Zero-range trimers of two identical ¹⁶⁸Er bosons and one ⁸⁸Sr atom

Two identical ¹⁶⁸Er bosons and one ⁸⁸Sr atom are at rest in the continuum, with orbital angular momentum L = 0. Units are such that ħ²/2m = 11/21 and 1. The ¹⁶⁸Er–⁸⁸Sr and ¹⁶⁸Er–¹⁶⁸Er pairs have zero-range s-wave forces, which act only while the third particle's wave number q is below Λ = 1. The scattering length is a₁ = −50, −200, −1000, ∞, 1000, 300 or 20 for the first, with a₂ = 200. Enclose the trimers' energies E = −B.

Bounds and ranges are rounded outwards (lower ends down, upper ends up), with λ and each entry of Schur's maximum rounded up. Percentage excesses come from the printed bounds.

Counting levels. Below the dimer threshold, the number of levels under −B equals the number of eigenvalues above 1 of the Skorniakov–Ter-Martirosian kernel K(q, q′) on 0 < q < Λ (Birman–Schwinger). With k = ħ²/2m, a pair ij and its spectator l have kinetic energy κp² + νq², where κ = kᵢ + kⱼ and ν = kₗ + kᵢkⱼ/κ, and d(q) is the pair's inverse scattering amplitude. Passing a particle k from a pair κ to a pair κ′ contributes w/(π sin φ) times the Legendre function Q₀(z) = artanh(1/z), where sin φ = k/√(κκ′) and w counts the exchanges:
¹⁶⁸Er–⁸⁸Sr has κ = 32/21 and ν ≈ 0.8676, so d₁(q) = √(0.5693q² + (21/32)B) − 1/a₁;
¹⁶⁸Er–¹⁶⁸Er has κ = 22/21 and ν = 53/42, so d₂(q) = √((53/44)q² + (21/22)B) − 1/a₂;
w = 1 and sin φ ≈ 0.6562 give K₁₁ ≈ 0.4850 Q₀[((32/21)q² + (32/21)q′² + B)/(2qq′)]/√(d₁(q) d₁(q′));
w = √2 and sin φ ≈ 0.4146 give K₁₂ ≈ 1.086 Q₀[((22/21)q² + (32/21)q′² + B)/((22/21)qq′)]/√(d₁(q) d₂(q′)).
K is symmetric, and its other blocks vanish. These decimals are rounded, and everything is calculated from the unrounded κ, ν and sin φ.

Scale invariance. At B = 1/a = 0 and without the cut-off, each block multiplies q^(is − 1/2) by 2w sinh(φs)/[s sin 2φ cosh(πs/2)], with q measured in units of √κ. At s = 0 these form the matrix [1.4456, 1.6024; 1.6024, 0], whose top eigenvalue is at most λ = 2.481. It falls to 1 at s₀ ∈ [1.03094, 1.03095], so when every a is infinite there is an Efimov tower, with energy ratios tending to exp(2π/s₀) ≈ 443. Since Q₀ is positive and falls as B grows, Schur's test rules out levels below −B if d(q) ≥ λq√(ν/κ) for all q < Λ. Take a₁ = −50, where the threshold is at B ≈ 2.619×10⁻⁵. The worst q is Λ, so B ≤ max of κ(λΛ√(ν/κ) + 1/a)² − νΛ², that is of 4.36 and 6.54.

Sharper tests. A trace of K² or K⁴ below 1 also excludes levels. For two-sided bounds, K is interpolated at n Gauss points on each of about 6 panels (more at shallower depths). Analyticity bounds the error in the Hilbert–Schmidt norm by a δ ∝ 3⁻ⁿ, and no eigenvalue moves by more. For the lowest level:
test | B ≥ | B ≤ | its excess over the best lower bound | time
Schur's test | – | 6.54 | 16362% | <0.01 s
tr K² < 1 | – | 0.0602 | 52% | 0.07 s
tr K⁴ < 1 | – | 0.041312 | 4.0% | 0.08 s
n = 7, δ ≈ 0.062 | 0.018 | 0.057 | 43% | 0.1 s
n = 10, δ ≈ 0.0023 | 0.0391 | 0.0403 | 1.4% | 0.1 s
n = 14, δ ≈ 2.8×10⁻⁵ | 0.039720 | 0.039735 | 0.019% | 0.1 s
n = 19, δ ≈ 1.2×10⁻⁷ | 0.03972736 | 0.03972751 | 0.00038% | 0.2 s
At that level K's largest eigenvalues in size are about 1.000, −0.427, 0.204, −0.081 and 0.042; all but the 1 are slack in the traces. The leading eigenvector is 70% ¹⁶⁸Er–⁸⁸Sr and 30% ¹⁶⁸Er–¹⁶⁸Er. As the depth below threshold shrinks, the three highest eigenvalues rise (uncertified; the trace runs over all, unrounded):
depth | first | second | third | tr K²
4 | 0.0563 | 0.00033 | 3.0×10⁻⁶ | 0.003714
0.4 | 0.4263 | 0.0290 | 0.00235 | 0.2153
0.04 | 0.9984 | 0.2031 | 0.0418 | 1.228
0.004 | 1.388 | 0.4714 | 0.1513 | 2.587
0.0004 | 1.581 | 0.6998 | 0.2889 | 3.724
4×10⁻⁶ | 1.676 | 0.8966 | 0.4592 | 4.859
4×10⁻⁸ | 1.686 | 0.9273 | 0.4901 | 5.072

The spectrum, with n = 19 (14 for the last column) and up to five levels. Depths are measured from the threshold.
a₁ | threshold B | depths of the levels | any other is shallower than
−50 | 2.619×10⁻⁵ | [0.03970, 0.03971] | 3×10⁻⁹
−200 | 2.619×10⁻⁵ | [0.04503, 0.04504]; [4.264×10⁻⁵, 4.265×10⁻⁵] | 3×10⁻⁹
−1000 | 2.619×10⁻⁵ | [0.04651, 0.04652]; [9.588×10⁻⁵, 9.589×10⁻⁵] | 3×10⁻⁹
∞ | 2.619×10⁻⁵ | [0.04689, 0.04690]; [0.0001131, 0.0001132] | 3×10⁻⁹
1000 | 2.619×10⁻⁵ | [0.04726, 0.04727]; [0.0001321, 0.0001322] | 3×10⁻⁹
300 | 2.619×10⁻⁵ | [0.04815, 0.04816]; [0.0001832, 0.0001833] | 3×10⁻⁹
20 | 0.003810 | [0.06395, 0.06396]; [0.0001189, 0.0001190] | 4×10⁻⁷